Ground state of 12 particles with the inverse-cube repulsion 1/r³ on a ring torus

12 identical classical particles lie on the torus (ρ − 1.25)² + z² = 1 (ρ is the distance from the z axis). Each of the 66 pairs adds v = 1/r³, with r the straight-line distance. Enclose the lowest energy E₀ over all configurations.

Bounds are rounded outwards (lower ones down, upper ones up). Gaps come from the printed bounds.

The tangent in r² at r = 3.32 gives v ≥ 0.068316 − 0.0037188r² (rounded outwards). All points lie in a ball of squared radius 5.0625, so Σ_pairs r² ≤ 729, and E₀ ≥ 1.79. A regular 12-gon at ρ = 2.25 has the distances 1.165, 2.25, 3.182, 3.897, 4.347, 4.5. Unrounded, they give v = 0.633, 0.0878, 0.0310, 0.0169, 0.0122, 0.0110, so E₀ ≤ 9.44.

The best of 600 numerical descents (point group D4h), with its particles grouped by place on the meridian, and with distances and energies from the unrounded positions:
particles | ρ | z | azimuths φ (°) | nearest r | Σv within
4 | 1.659 | 0.912 | 0 90 180 270 | 1.825 | 0.3643
4 | 2.25 | 0 | 45 135 225 315 | 1.835 | 0.1461
4 | 1.659 | −0.912 | 0 90 180 270 | 1.825 | 0.3643
Pairs between rows add 1.4480 (1 with 2), 1.0364 (1 with 3), 1.4480 (2 with 3). The total, verified and rounded up, gives E₀ ≤ 4.8071.

Let K(x, x′) = Σ_m K_m(s, s′) cos m(φ − φ′), s being the place on the meridian. If each K_m is a positive semidefinite form in a few functions of s, then Σ_ij K, with i = j included, is a sum of squares. Subtracting it and sharing the one-body terms among the pairs gives E₀ ≥ 66 min [v − 2K(x, x′) + W(x) + W(x′)] with W = −K(x, x)/11. With functions adapted to the trial configuration above, a semidefinite program picks K at sampled positions, and the minimum is then bounded rigorously on small cells that cover all positions. Its dual, the relaxed optimum, is a pair distribution that no configuration need have. The table gives its (uncertified) particle count and mean z in zones cut midway between the rows above, omitting zones with under 0.01 and merging neighbours whose means nearly coincide. Gaps are relative to 12a|v′(a)| = 5.97, with a = 1.82 the median nearest distance.
functions for m = 0, 1, … | relaxed optimum | lower bound | gap | seconds
4 1 1 | 5.83 at 0.66, 6.17 at −0.64 | 2.98 | 31% | 4.3
4 3 2 1 | 4.24 at 0.68, 3.14 at 0.05, 4.62 at −0.66 | 4.105 | 12% | 4.3
6 5 3 2 2 1 | 5.03 at 0.8, 2.05 at −0.03, 4.92 at −0.8 | 4.7400 | 1.1% | 5.0
10 7 5 4 4 3 2 1 | 4.01 at 0.91, 3.99 at ≈0, 4 at −0.91 | 4.8050 | 0.035% | 5.7

A harmonic costs nothing on a thin ring where its own sum vanishes. On the trial's first row of 4, the unrounded angles give Σ_ij cos m(φ − φ′) = 0, 0, 0, 16, 0, 0, 0 for m = 1 to 7. Most of the best kernel's gap of 0.0021 is lost in passing from sampled positions to whole cells.

In all, 4.8050 ≤ E₀ ≤ 4.8071, a gap of 0.035% against the tangent's 51%.